Moment hierarchy for the spin-1/2 XY model in a field on the rhombus-decorated CdSO₄ net, J = (1, 1), h = 1.2

Spins 1/2 with Pauli matrices X, Y, Z sit on the infinite CdSO₄ net with every bond replaced by two paths of two bonds. Its 3D cell has ten sites (A1, A2, B1 to B4, C1 to C4), and B1(−1,0,0) is B1 shifted by (−1,0,0) cells. Each cell's 16 bonds form two symmetry classes:
class 1, J₁ = 1: A1–B1, A1–B1(−1,0,0), A1–B4, A1–B4(1,0,0), A2–B2, A2–B2(0,−1,0), A2–B3, A2–B3(0,−1,0) (making one-dimensional strands)
class 2, J₂ = 1: A1–C1, A1–C2, A1–C3, A1–C4(0,0,1), A2–C1, A2–C2, A2–C3(0,0,−1), A2–C4 (making one-dimensional strands)
H = Σ J (XᵢXⱼ + YᵢYⱼ) − h Σ Zᵢ counts each bond once, with h = 1.2. Bound the ground-state energy per site, e.

Bounds and proved ranges are rounded outwards (lower ends down, upper ends up). Gaps and percentages come from the printed numbers.

Let t₁, t₂ be the means of ⟨XX + YY⟩ over each class and m(A), m(B), m(C) those of ⟨Z⟩ over each letter's sites. Then e = 0.8 t₁ + 0.8 t₂ − 0.24 m(A) − 0.48 m(B) − 0.48 m(C). Averaged over spin rotations about z, a bond has ⟨XX⟩ = ⟨YY⟩ = t/2. Squares give a first bound. Products are symmetrized, so that anticommuting strings cancel, and a string outside H is bounded by ±1.
Call A1 site 0 and B1, B4, B1(−1,0,0), B4(1,0,0), C1, C2, C3, C4(0,0,1) sites 1 to 8, with T₁ = X₀X₁+X₀X₂+X₀X₃+X₀X₄+Y₀Y₁+Y₀Y₂+Y₀Y₃+Y₀Y₄, T₂ = X₀X₅+X₀X₆+X₀X₇+X₀X₈+Y₀Y₅+Y₀Y₆+Y₀Y₇+Y₀Y₈ and T₃ = Z₀. For V = −4.62 − 0.38 T₁ − 0.38 T₂ + T₃,
  0 ≤ V² = 21.3444 + 3.5112 T₁ + 3.5112 T₂ − 9.24 T₃ + 0.1444 T₁² + 0.2888 T₁T₂ − 0.76 T₁T₃ + 0.1444 T₂² − 0.76 T₂T₃ + T₃².
On average T₁ = 4t₁, T₂ = 4t₂, T₃ = m(A), T₁² ≤ 40, T₁T₂ ≤ 32, T₁T₃ = 0, T₂² ≤ 40, T₂T₃ = 0 and T₃² = 1, so 14.0448 t₁ + 14.0448 t₂ − 9.24 m(A) ≥ −43.138.
Call B1 site 0 and A1, A1(1,0,0) sites 1 to 2, with T₁ = X₀X₁+X₀X₂+Y₀Y₁+Y₀Y₂ and T₂ = Z₀. For V = −1.87 − 0.46 T₁ + T₂,
  0 ≤ V² = 3.4969 + 1.7204 T₁ − 3.74 T₂ + 0.2116 T₁² − 0.92 T₁T₂ + T₂².
On average T₁ = 2t₁, T₂ = m(B), T₁² ≤ 12, T₁T₂ = 0 and T₂² = 1, so 3.4408 t₁ − 3.74 m(B) ≥ −7.0361.
Call C1 site 0 and A1, A2 sites 1 to 2, with T₁ = X₀X₁+X₀X₂+Y₀Y₁+Y₀Y₂ and T₂ = Z₀. For V = −1.87 − 0.46 T₁ + T₂,
  0 ≤ V² = 3.4969 + 1.7204 T₁ − 3.74 T₂ + 0.2116 T₁² − 0.92 T₁T₂ + T₂².
On average T₁ = 2t₂, T₂ = m(C), T₁² ≤ 12, T₁T₂ = 0 and T₂² = 1, so 3.4408 t₂ − 3.74 m(C) ≥ −7.0361.
Multiplying by 0.02552, 0.1283 and 0.1283 and adding gives e ≥ −2.90635 + R, with the remainder R = 0.00013 t₁ + 0.00013 t₂ − 0.0042 m(A) − 0.00016 m(B) − 0.00016 m(C) (rounded away from zero). Since t₁ ≥ −2, t₂ ≥ −2, m(A) ≤ 1, m(B) ≤ 1 and m(C) ≤ 1, R ≥ −0.00504. So e ≥ −2.9114.

Any state bounds e from above. These repeat a unit along the given cell vectors, perhaps with commuting or disjoint gates on top, so that interval arithmetic can evaluate them on the infinite lattice.
optimized unit | repeated by | e ≤
ten unentangled spins | (1,0,0) (0,1,0) (0,0,1) | −1.8867
ten spins with 16 commuting gates exp(−iθSᶻSᶻ), one a bond, in local axes | (1,0,0) (0,1,0) (0,0,1) | −1.9795
one 16-site and one 4-site cluster | (1,0,0) (0,2,0) (0,1,−1) | −1.9515
one 10-site cluster joined by two 4-site gates | (1,0,0) (0,1,0) (0,0,1) | −1.9852

The matrix ⟨P†Q⟩ over any list of operators is positive semidefinite in every state. A ground state averaged over symmetries keeps its energy, so entries can be equated under translations and 32 point operations, and many vanish or coincide by spin symmetries and time reversal. Optimizing over the remaining entries, or moments, is a semidefinite program, whose dual certificate is verified in interval arithmetic. Lists are centred on A1, B1 and C1, with 1 included, and reach is the sum of an operator's sites' distances from the centre, in bonds. For example, with A1, B1, C1, B4 as sites 0 to 3, the matrix's real part includes
P \ Q | X₀ | X₁ | X₂ | iZ₀Y₂ | iZ₀Y₃
X₀ | 1 | (1/2)t₁ | (1/2)t₂ | (1/2)t₂ | (1/2)t₁
X₁ | (1/2)t₁ | 1 | ⟨X₁X₂⟩ | 0 | 0
X₂ | (1/2)t₂ | ⟨X₁X₂⟩ | 1 | −⟨Z₀Z₂⟩ | 0
iZ₀Y₂ | (1/2)t₂ | 0 | −⟨Z₀Z₂⟩ | 1 | ⟨Y₂Y₃⟩
iZ₀Y₃ | (1/2)t₁ | 0 | 0 | ⟨Y₂Y₃⟩ | 1

rung | operators added (how many at each centre) | moments | e ≥ | relative gap to −1.9852 | uncertified t₁, t₂, m(A), m(B), m(C) | seconds
1 | X, Y, Z to reach 1 (27+9+9); H's own bond strings to reach 1 (16+4+4) | 39 | −2.2945 | 16% | −1.23, −1.23, 0.12, 0.31, 0.31 | <0.1
2 | X, Y, Z to reach 2 (39+48+48); H's own bond strings to reach 3 (32+32+32) | 175 | −2.2945 | 16% | −1.23, −1.23, 0.12, 0.31, 0.31 | 0.1
3 | other Pauli strings on bonds to reach 1 (56+14+14) | 249 | −2.0969 | 5.6% | −0.97, −0.97, 0.07, 0.54, 0.54 | 0.2
4 | products of spins two steps apart to reach 2 (288+126+126) | 1023 | −2.0456 | 3.0% | −0.94, −0.94, 0.08, 0.55, 0.55 | 3
5 | X, Y, Z to reach 4 (147+174+174); H's own bond strings to reach 7 (128+128+128); other Pauli strings on bonds to reach 3 (112+112+112) | 4340 | −2.0274 | 2.1% | −0.93, −0.93, 0.08, 0.55, 0.55 | 33

Starting from rung 4's −2.0456, each group of operators is either dropped or extended by one shell, and the extensions' gains were used to choose rung 5:
operators | e ≥ if dropped | next reach (how many) | moments | e ≥ if extended
X, Y, Z | −2.0544 | 3 (111+66+66) | 1474 | −2.0397
H's own bond strings | −2.0545 | 5 (80+56+56) | 1457 | −2.0397
other Pauli strings on bonds | −2.0493 | 3 (112+112+112) | 1717 | −2.0442
products of spins two steps apart | −2.0969 | not run | – | –
Dropping products of spins two steps apart costs most, 0.0513 or 85% of that rung's gap. Adding other Pauli strings on bonds gained 0.1976 at first, but only 0.0037 of that is lost by dropping them now.

Rung 5 raises the −2.9114 worked out above to −2.0274, with a separate certificate that isn't printed. So −2.0274 ≤ e ≤ −1.9852, which is 0.0985 to 0.1407 below the unentangled state's −1.8867. Minimizing and maximizing a mean under rung 4 and e ≤ −1.9852 bounds it too.
symmetry-averaged mean | rung 5, uncertified | best trial state | proved range
t₁ | −0.926 | −0.895 | −1.112 to −0.657
t₂ | −0.926 | −0.923 | −1.112 to −0.657
m(A) | 0.080 | 0.089 | not run
m(B) | 0.548 | 0.533 | not run
m(C) | 0.548 | 0.528 | 0.198 to 0.816
XX on A1–A2 (2 steps) | 0.430 | not run | 0.177 to 0.591
XX on A1–A1(1,0,0) (2 steps) | 0.430 | not run | 0.177 to 0.591
XX on A1–B2 (3 steps) | −0.372 | not run | −0.539 to −0.099
XX on A1–C1(1,0,0) (3 steps) | −0.372 | not run | not run
XX on A1–A2(1,0,0) (4 steps) | 0.420 | not run | not run

At other values of h, rung 4 and a state with commuting gates, its repeating unit and angles chosen afresh for each row, give these bounds, beside some of the rung's uncertified means:
h | e ≥ | e ≤ | relative gap | m(A) | m(B) | m(C) | XX on A1–A2
0.45 | −1.7966 | −1.7426 | 3.1% | 0.03 | 0.23 | 0.23 | 0.46
0.7 | −1.8574 | −1.8003 | 3.2% | 0.04 | 0.35 | 0.35 | 0.46
0.95 | −1.9413 | −1.8801 | 3.3% | 0.06 | 0.46 | 0.46 | 0.46
1.45 | −2.1674 | −2.0959 | 3.4% | 0.10 | 0.62 | 0.62 | 0.45
1.7 | −2.3037 | −2.2272 | 3.4% | 0.13 | 0.68 | 0.68 | 0.45
2.2 | −2.6095 | −2.5287 | 3.2% | 0.20 | 0.76 | 0.76 | 0.45